Finite-size gap criteria for a 5-state chain with a matrix-product ground state

On an infinite chain with the states |0⟩, |1⟩, |2⟩, |3⟩, |4⟩, Ω has amplitudes ⋯A(s₁)A(s₂)⋯, where
A(0) = [[1,0,0], [0,−1,0], [0,0,2]]
A(1) = [[0,0,1], [1,0,0], [0,−1,0]]
A(2) = [[0,0,1], [0,0,0], [0,1,0]]
A(3) = [[0,2,0], [0,0,1], [0,0,0]]
A(4) = [[0,0,0], [0,0,2], [1,0,0]]
In H = Σhᵢ, each h projects 2 adjacent sites on the kernel of their density matrix in Ω. Bound the bulk gap Δ.

All bounds are rounded outwards (lower ones down, upper ones up). The percentage width comes from the printed bounds, as does the percentage after “at least”, which is rounded down.

The entries of A(s₁)A(s₂) give the 2-site states that occur in Ω:
(1,1): |00⟩ + |14⟩ + |24⟩ + 2|31⟩
(1,2): 2|03⟩ − |11⟩ + |12⟩ − |21⟩ + |22⟩ − 2|30⟩
(1,3): |01⟩ + |02⟩ + 2|10⟩ + 2|20⟩ + 2|33⟩ + 4|34⟩
(2,1): −|01⟩ + |10⟩ + |34⟩ + 2|44⟩
(2,2): |00⟩ + 2|13⟩ − |31⟩ + |32⟩ − 2|41⟩ + 2|42⟩
(2,3): −|03⟩ − 2|04⟩ + |11⟩ + |12⟩ + 2|30⟩ + 4|40⟩
(3,1): 2|04⟩ − |11⟩ + |21⟩ + |40⟩
(3,2): −2|01⟩ + 2|02⟩ + |10⟩ − |20⟩ + 2|43⟩
(3,3): 4|00⟩ − |13⟩ − 2|14⟩ + |23⟩ + 2|24⟩ + |41⟩ + |42⟩
They span 9 of 25 dimensions. Products of length 2 span all 3×3 matrices and 3 sites have exactly 9 zero-energy states. So on any longer stretch those differ only by their end indices, and Ω is the infinite chain's only one. The range of h is the orthogonal complement, spanned by these vectors:
|13⟩ + |41⟩; |14⟩ + |24⟩ − |31⟩ − |32⟩; |00⟩ + |14⟩ − |23⟩ − |31⟩ − |42⟩; |13⟩ − |14⟩ + |23⟩ − |24⟩ + |31⟩ − |32⟩; |14⟩ + |23⟩ + |24⟩ − |31⟩ + |32⟩ − |42⟩; |00⟩ − |13⟩ + 2|14⟩ + |23⟩ − |24⟩ − |31⟩
|10⟩ + |20⟩ − |34⟩; |01⟩ − |02⟩ + |10⟩ − |20⟩ + |43⟩; |01⟩ + |02⟩ + |33⟩ − |34⟩ + |44⟩; |01⟩ + |02⟩ + |10⟩ − |20⟩ − |33⟩ − |43⟩; |01⟩ + |02⟩ − |10⟩ + |20⟩ − |33⟩ + |43⟩ + |44⟩
|03⟩ + |11⟩ + |21⟩; |03⟩ − |12⟩ + |22⟩ + |30⟩; |03⟩ + |04⟩ + |11⟩ − |21⟩ + |30⟩; |03⟩ − |04⟩ − |11⟩ + |21⟩ − 2|22⟩; 2|12⟩ + |21⟩ + |22⟩ + |30⟩ − |40⟩

H² is H plus anticommutators, and only those of overlapping terms can be negative. Projectors obey {h₁,h₂} ≥ −c(h₁ + h₂), where c² is the largest eigenvalue x < 1 of h₁h₂. Its distinct blocks with such an x above 0:
On the 41 states connected to |000⟩ h₁ and h₂ have ranks 26 and 26; x = 0.832
On the 42 states connected to |001⟩ h₁ and h₂ have ranks 27 and 27; x = 0.764
On the 42 states connected to |003⟩ h₁ and h₂ have ranks 27 and 27; x = 0.746
So c ≤ 0.913: H² ≥ (1 − 2c)H has coefficient −0.826 and fails.

Finite-size criteria. Let εₘ be the least nonzero level of m consecutive terms. Here ε₃ ≥ 0.1111, so for weights wⱼ the translates of (Σwⱼhⱼ)² sum to at least ε₃(Σwⱼ)²H/3, by Cauchy–Schwarz. That sum counts the products of terms n apart with weight qₙ = Σwⱼwⱼ₊ₙ. Compared with q₁H², it lacks only products of commuting terms, which are ≥ 0, and h² = h bounds its excess.
Knabe's flat weights: w = (1, 1, 1), q = (3, 2, 1), so 2H² + H ≥ (3²/3)·0.1111H, which is empty unless ε₃ > 1/3.
Gosset and Mozgunov's j(m + 1 − j): w = (3, 4, 3), q = (34, 24, 9), so 24H² + 10H ≥ (10²/3)·0.1111H, which is empty unless ε₃ > 3/10.

The transfer map E(X) = ΣA(s)XA(s)ᵀ is [[1,4,2], [1,1,5], [1,2,4]] on X₁₁,X₂₂,X₃₃ and [[−1,2,1], [−1,−2,2], [0,0,2]] on X₁₂,X₂₃,X₃₁ (likewise transposed). From (x + 1)x(x − 2)²(x − 7)(x² + 3x + 4)² = 0 its top eigenvalue is λ = 7, with left eigenvector L = diag(1, 2, 4) and right R = diag(1, 1, 1). The next in modulus is 2, so the correlation length is 0.798.

One site has density matrix [[19,0,0,0,0], [0,7,−3,0,0], [0,−3,5,0,0], [0,0,0,6,4], [0,0,0,4,12]]/49. A single mode Σₓe^(ikx)(Oₓ − ⟨O⟩)Ω is orthogonal to Ω, so Δ is at most its energy f/S, where f and S are the Fourier sums over all x of ⟨O₀†HOₓ⟩ and of the connected Cₓ = ⟨O₀†Oₓ⟩. The 9 best distinct bounds from the |s⟩⟨t|, with k the best multiple of π/2 or π/3 for each O:
O | ⟨O⟩ | C₀, C₁, C₂ | f | k | S | Δ ≤
|0⟩⟨1| | 0 | 1/7, −8/343, −10/2401 | 0.1265 − 0.01590 cos k | π | 215/1176 | 0.779
|0⟩⟨2| | 0 | 5/49, −6/343, 52/2401 | 0.0712 − 0.0120 cos k | π | 9/49 | 0.453
|0⟩⟨3| | 0 | 6/49, −8/343, 16/2401 | 0.105 − 0.0124 cos k | π | 9/49 | 0.640
|0⟩⟨4| | 0 | 12/49, −8/343, 40/2401 | 0.252 − 0.0208 cos k | π | 571/1764 | 0.843
|4⟩⟨0| | 0 | 19/49, −8/343, 40/2401 | 0.2414 − 0.01685 cos k | π | 823/1764 | 0.554
|4⟩⟨1| | 0 | 1/7, −8/343, 0 | 0.1247 − 0.01829 cos k | π | 9/49 | 0.779
|4⟩⟨2| | 0 | 5/49, 8/343, −8/2401 | 0.0744 + 0.0154 cos k | 0 | 257/1813 | 0.634
|4⟩⟨3| | 4/49 | 278/2401, −16/2401, 0 | 0.1005 − 0.008141 cos k | π | 310/2401 | 0.842
|4⟩⟨4| | 12/49 | 444/2401, −88/2401, 24/2401 | 0.2114 − 0.005273 cos k | π | 676/2401 | 0.770
Optimizing a plane wave of one tensor B that replaces the A's on 1, 2, 3 sites (36, 180, 900 parameters, 4 s) gives Δ ≤ 0.190, 0.176, 0.174 at k = 0.

The lower bounds from each length follow, but no length makes a finite-size criterion positive. A semidefinite program also finds a γ for which H² − γH splits into positive m-term pieces and positive distant products, so Δ ≥ γ.
m | largest matrix | εₘ ≥ | unknowns in the program | γ | seconds
2 | 42 | 0.0877 | 51 | fails (≈ −0.42) | 0.04
3 | 209 | 0.1111 | 2301 | 0.135 | 4

So 0.135 ≤ Δ ≤ 0.174, a width of 22% of the upper bound. The level ε₃ ≤ 0.1112, with 5, 52, 43% of its energy on successive terms, lies at least 17% below Δ: the ends put it inside the bulk gap.